Ground state of 26 particles with the Coulomb repulsion 1/r on a prolate spheroid

26 identical classical particles lie on the spheroid ρ² + (z/1.5)² = 1 (ρ is the distance from the z axis). Each of the 325 pairs adds v = 1/r, with r the straight-line distance. Enclose the lowest energy E₀ over all configurations.

Bounds are rounded outwards (lower ones down, upper ones up). Gaps come from the printed bounds, and shares of the gap are rounded so that they add up.

The tangent in r² at r = 2.16 gives v ≥ 0.69444 − 0.049615r² (rounded outwards). All points lie in a ball of squared radius 2.25, so Σ_pairs r² ≤ 1521, and E₀ ≥ 150.2. A regular 26-gon at ρ = 1 has the distances 0.241, 0.479, 0.709, 0.929, 1.136, 1.326, 1.497, 1.646, 1.771, 1.87, 1.942, 1.985, 2. Unrounded, they give v = 4.15, 2.09, 1.41, 1.08, 0.880, 0.754, 0.668, 0.608, 0.565, 0.535, 0.515, 0.504, 0.500, so E₀ ≤ 365.

The best of 600 numerical descents (point group D2h), with its particles grouped by place on the meridian, and with distances and energies from the unrounded positions:
particles | ρ | z | azimuths φ (°) | nearest r | Σv within
2 | 0.35 | 1.405 | 0 180 | 0.698 | 1.427
2 | 0.576 | 1.226 | 90 270 | 0.698 | 0.868
4 | 0.834 | 0.827 | 30 150 210 330 | 0.804 | 4.981
2 | 0.936 | 0.528 | 90 270 | 0.785 | 0.534
6 | 1 | 0 | 0 49 131 180 229 311 | 0.835 | 11.343
2 | 0.936 | −0.528 | 90 270 | 0.785 | 0.534
4 | 0.834 | −0.827 | 30 150 210 330 | 0.804 | 4.981
2 | 0.576 | −1.226 | 90 270 | 0.698 | 0.868
2 | 0.35 | −1.405 | 0 180 | 0.698 | 1.427
Pairs between rows add 200.653. The total, verified and rounded up, gives E₀ ≤ 227.62.

Let K(x, x′) = Σ_m K_m(s, s′) cos m(φ − φ′), s being the place on the meridian. If each K_m is a positive semidefinite form in a few functions of s, then Σ_ij K, with i = j included, is a sum of squares. Subtracting it and sharing the one-body terms among the pairs gives E₀ ≥ 325 min [v − 2K(x, x′) + W(x) + W(x′)] with W = −K(x, x)/25. With functions adapted to the trial configuration above, a semidefinite program picks K at sampled positions, and the minimum is then bounded rigorously on small cells that cover all positions. Its dual, the relaxed optimum, is a pair distribution that no configuration need have. The table gives its (uncertified) particle count and mean z in zones cut midway between the rows above. Gaps are relative to 26a|v′(a)| = 32.3, with a = 0.804 the median nearest distance.
functions for m = 0, 1, … | relaxed optimum | lower bound | gap | seconds
5 3 2 | 1.47 at 1.39, 4.15 at 1.27, 0.59 at 0.96, 6.45 at 0.38, 0.75 at −0.06, 6.38 at −0.38, 0.72 at −0.97, 4.33 at −1.28, 1.16 at −1.4 | 214.8 | 40% | 5.5
7 5 3 2 1 | 0.82 at 1.4, 5.51 at 1.18, 0.18 at 0.93, 5.92 at 0.42, 1.19 at −0.01, 5.86 at −0.43, 0.18 at −0.92, 5.81 at −1.19, 0.53 at −1.45 | 222.83 | 15% | 7.5
10 7 6 5 4 2 1 | 2.14 at 1.43, 2.09 at 1.12, 4.02 at 0.84, 1.64 at 0.53, 6.16 at ≈0, 1.67 at −0.53, 4.12 at −0.84, 1.97 at −1.12, 2.19 at −1.43 | 227.01 | 1.9% | 8.0
13 11 10 8 7 6 5 3 2 | 1.82 at 1.41, 2.75 at 1.17, 2.69 at 0.85, 3.61 at 0.47, 4.18 at ≈0, 3.66 at −0.47, 2.87 at −0.86, 2.76 at −1.18, 1.66 at −1.42 | 227.41 | 0.65% | 20
13 12 12 11 9 8 7 5 4 3 1 | 1.89 at 1.41, 2.75 at 1.15, 2.67 at 0.85, 3.5 at 0.47, 4.3 at ≈0, 3.57 at −0.47, 2.79 at −0.86, 2.74 at −1.16, 1.79 at −1.41 | 227.42 | 0.62% | 22

A harmonic costs nothing on a thin ring where its own sum vanishes. On the trial's largest row, the unrounded angles give Σ_ij cos m(φ − φ′) = 0, 1.94, 0, 3.29, 0, 14.2, 0, 27.85, 0, 0.59 for m = 1 to 10. Of the best kernel's gap of 0.20 (with shares from unrounded values), 17% is the trial's Σ_ij K, led by m = 0 (6%), m = 2 (5%) and m = 4 (4%). Passing from sampled positions to whole cells loses 39%, and the rest is pairs above the minimum.

The number n of particles with |z| < 1.5 cos(11π/32) ≈ 0.707 is 10 in the trial and 12.07 in the best kernel's relaxed optimum. Adding up the table's zones by their means would give 11.37, but the cut runs through a zone. Once n is fixed, pairs with two, one or no particles there can have separate minima. For n = 10 a new kernel gives 45 × 0.69976 + 160 × 0.69977 + 120 × 0.69974 ≥ 227.42. One more kernel is made for n = 0 to 9 together and one for n = 11 to 26 together (42 s in all), and each n takes the best bound from any kernel, the earlier ones included:
n | E, at least
0 to 2 | 227.44
3 to 6 | 227.43
7 to 21 | 227.42
22 to 26 | 227.43
No value of n is ruled out. In all, 227.42 ≤ E₀ ≤ 227.62, a gap of 0.62% against the tangent's 240%.